Rydberg blockade on an 8×2 array, at detuning Δ = 0

16 atoms sit on a square grid of spacing 1:
  1  2
  3  4
  5  6
  7  8
  9 10
 11 12
 13 14
 15 16
A radius of 2.1 blockades 48 pairs. No such pair may be doubly excited. In units of half the Rabi frequency, H = −Σ σˣᵢ − Δk on the allowed configurations, where k counts excited atoms and Δ = 0. Bound the lowest energy E₀.

Bounds, including those on Hψ/ψ, ⟨k⟩ and the cliques' levels, are rounded outwards (lower ones down, upper ones up). Widths come from the printed bounds.

Keeping the blockade only inside the cliques {1,2,3,4}, {5,6,7,8}, {9,10,11,12}, {13,14,15,16} enlarges the space, which can only lower the energy. Each clique is then a superatom whose drive grows as √size, with lowest level −√4 = −2, so E₀ ≥ −4×2 = −8.

Off-diagonal elements are ≤ 0, so E₀ ≥ min Hψ/ψ for any ψ > 0 (Barta). The N(k) configurations with k excitations leave at most F(k) atoms free to be excited. Take ψ = 0.5ᵏ. Then Hψ/ψ (last column) is lowest for an excited set that leaves the most free:
k | N | such a set | its free atoms | F | −k/0.5 − 0.5F ≥
0 | 1 | {} | {1…16} | 16 | −8
1 | 16 | {1} | {6…16} | 11 | −7.5
2 | 72 | {1,6} | {9,11…16} | 7 | −7.5
3 | 88 | {1,6,9} | {14,15,16} | 3 | −7.5
4 | 16 | {1,6,9,14} | {} | 0 | −8
So this ψ gives E₀ ≥ −8.00. From above, ψ = 0.45ᵏ weights the rows by N×0.2025ᵏ ≈ 1, 3.24, 2.95, 0.731, 0.0269. The unrounded weights give ⟨k⟩ ≥ 1.439, so E₀ ≤ −(2/0.45)⟨k⟩ ≤ −6.39.

Now let ψ be any function of k. Barta gives E₀ ≥ −7.56 if every ratio r(k) = ψ(k+1)/ψ(k) has F(k)r(k) ≤ 7.56 − k/r(k−1). Rounding each down:
  r(0) = 7.56/16 → 0.4725
  r(1) = (7.56 − 1/0.4725)/11 → 0.4948
  r(2) = (7.56 − 2/0.4948)/7 → 0.5025
  r(3) = (7.56 − 3/0.5025)/3 → 0.5299
and finally 7.56 − 4/0.5299 ≈ 0.011 ≥ 0. This is a tridiagonal eigenproblem with squared off-diagonals (k+1)F(k) = 16, 22, 21, 12. Rayleigh's upper bound replaces F(k) by its mean (k+1)N(k+1)/N(k), giving 16, 2²×72/16 ≈ 18.0, 3²×88/72 ≈ 11.0, 4²×16/88 ≈ 2.91.

Barta's and Rayleigh's bounds, each optimized separately, with parameters counted after symmetry and widths relative to the 6.5087 that driving provably gains:
  ψ(k), from the two tridiagonal eigenvalues (4 parameters): [−7.5591, −6.4221], 17%
  a factor per excited atom (4 parameters): [−8.0000, −6.4660], 24%
  × a function of k (7 parameters): [−7.2548, −6.4799], 12%
  × a factor per free atom (11 parameters): [−6.5997, −6.5071], 1.4%
  × pair factors at distance 2 in the blockade graph (17 parameters): [−6.5388, −6.5078], 0.48%
  eigenvector (all 193 configurations): [−6.5088, −6.5087]

Elsewhere ψ(k) gives [−3.22, −3.02] at Δ = −4, [−12.34, −10.29] at Δ = 2 and [−80.60, −80.14] at Δ = 20. For large Δ the ends approach −4Δ − 12/Δ and −4Δ − 2.91/Δ.